Bounds on the magnetization curve of the spin-1 Heisenberg antiferromagnet on the bilayer kagome lattice, J = (1, 1)

Spins 1 sit on the infinite bilayer kagome lattice. Its 2D cell has six sites (A1 to A6), and A2(0,1) is A2 shifted by (0,1) cells. Each cell's 15 bonds form two symmetry classes:
class 1, J₁ = 1: A1–A2, A1–A2(0,1), A1–A3, A1–A3(−1,1), A2–A3, A2–A3(−1,0), A4–A5, A4–A5(−1,1), A4–A6, A4–A6(0,1), A5–A6, A5–A6(1,0) (in a layer, making separate nets)
class 2, J₂ = 1: A1–A4, A2–A6, A3–A5 (rungs, making dimers)
H = Σ J Sᵢ·Sⱼ − h Σ Sᶻᵢ counts each bond once, with ħ = 1. Bound the ground-state energy per site e at every h ≥ 0, and the field h* at which all spins become polarized.

Decimal bounds and ranges are rounded outwards (lower ends down, upper ends up). Gaps come from the rounded bounds.

Let c₁, c₂ be the mean of ⟨S·S⟩ over each class, and m that of ⟨Sᶻ⟩. Then e = 2c₁ + (1/2)c₂ − hm. A piece with total spin T has Tᶻ ≤ T, so any rising line under its levels, plotted against T, is an operator inequality in Tᶻ. Averaged over the piece's symmetry copies, it holds for these means in any state. S₁, S₂, … are a piece's spins as listed, and a sum of spins shares its letter with its quantum number.

The bond A1–A2 has levels −2, −1, 1 at T = 0, 1, 2, so c₁ ≥ max[−2, 2m − 2, 4m − 3].
The bond A1–A4 likewise gives c₂ ≥ max[−2, 2m − 2, 4m − 3].
(a) On the triangle {A1, A2, A3}, T = S₁+S₂+S₃ gives S₁·S₂ + S₁·S₃ + S₂·S₃ = (1/2)T(T+1) − 3. Its lowest level for each T is −3, −2, 0, 3 at T = 0, 1, 2, 3, and Tᶻ averages to 3m. So
  3c₁ ≥ max[−3, 3m − 3, 6m − 4, 9m − 6].
(b) On the tailed triangle {A1, A4, A2, A3}, K = S₃+S₄, L = S₂+K and T = S₁+L give 2S₁·L + S₃·S₄ = T(T+1) − L(L+1) + (1/2)K(K+1) − 4. Its lowest level for each T is −6, −7, −7, −1, 7 at T = 0, 1, 2, 3, 4, and Tᶻ averages to 4m. So
  5c₁ + 2c₂ ≥ max[−7, 24m − 19, 32m − 25].

Minimizing e under these, with c₁ ≤ 1, c₂ ≤ 1 and |m| ≤ 1, gives a broken line:
h | optimal c₁, c₂ | optimal m | e ≥
0 to 3/4 | −1, −1 | 0 | −5/2
3/4 to 3 | −7/9, −14/9 | 2/9 | −7/3 − (2/9)h
3 to 5 | −2/3, −4/3 | 1/3 | −2 − (1/3)h
5 to 6 | −1/3, −1 | 1/2 | −7/6 − (1/2)h
6 to 8 | 0, −1/3 | 2/3 | −1/6 − (2/3)h
above 8 | 1, 1 | 1 | 5/2 − h
As e is concave in h, and its slope is at least −1, only the corners need proof, each by a positive combination of the inequalities. For example:
  h = 0: e = (3/4)c₁ + (1/4)(5c₁ + 2c₂) ≥ −3/4 − 7/4 = −5/2
  h = 5: e = (1/2)(c₂ − 2m) + 2(c₁ − 2m) ≥ −1 − 8/3 = −11/3
  h = 8: e = (1/2)(c₂ − 4m) + 2(c₁ − 3m) ≥ −3/2 − 4 = −11/2

Trial states give upper bounds. In the cone state the spins have azimuth 0° at A1, 120° at A2, 240° at A3, 180° at A4, 60° at A5, 300° at A6 in every cell, and one polar angle θ. So e ≤ −(3/2) sin²θ + (5/2) cos²θ − h cos θ, which is least at cos θ = (1/8)h, up to 1.
State 1 has all spins up: c₁ = 1, c₂ = 1 and m = 1, so e ≤ 5/2 − h.

The pieces are added one at a time below. Gaps are relative to 1.500, the size of the trial energy at h = 0. The last column is what the inequalities allow once e is at most the trial energy, before that is rounded.
h | e ≥ from bonds | with (a) | with (b) | e ≤ | gap | m over its saturated value
0 | −5.000 | −3.000 | −2.500 | −1.500 (cone) | 67% | ≤ 0.44
2 | −5.000 | −3.000 | −2.778 | −1.750 (cone) | 69% | ≤ 0.61
4 | −5.000 | −3.334 | −3.334 | −2.500 (cone) | 56% | ≤ 0.75
6 | −5.500 | −4.167 | −4.167 | −3.750 (cone) | 28% | 0.25 to 0.88

Above h = 8 the lower bound equals the polarized state's energy, so h* ≤ 8. The cone is lower than that state up to h = 8. So h* = 8 exactly.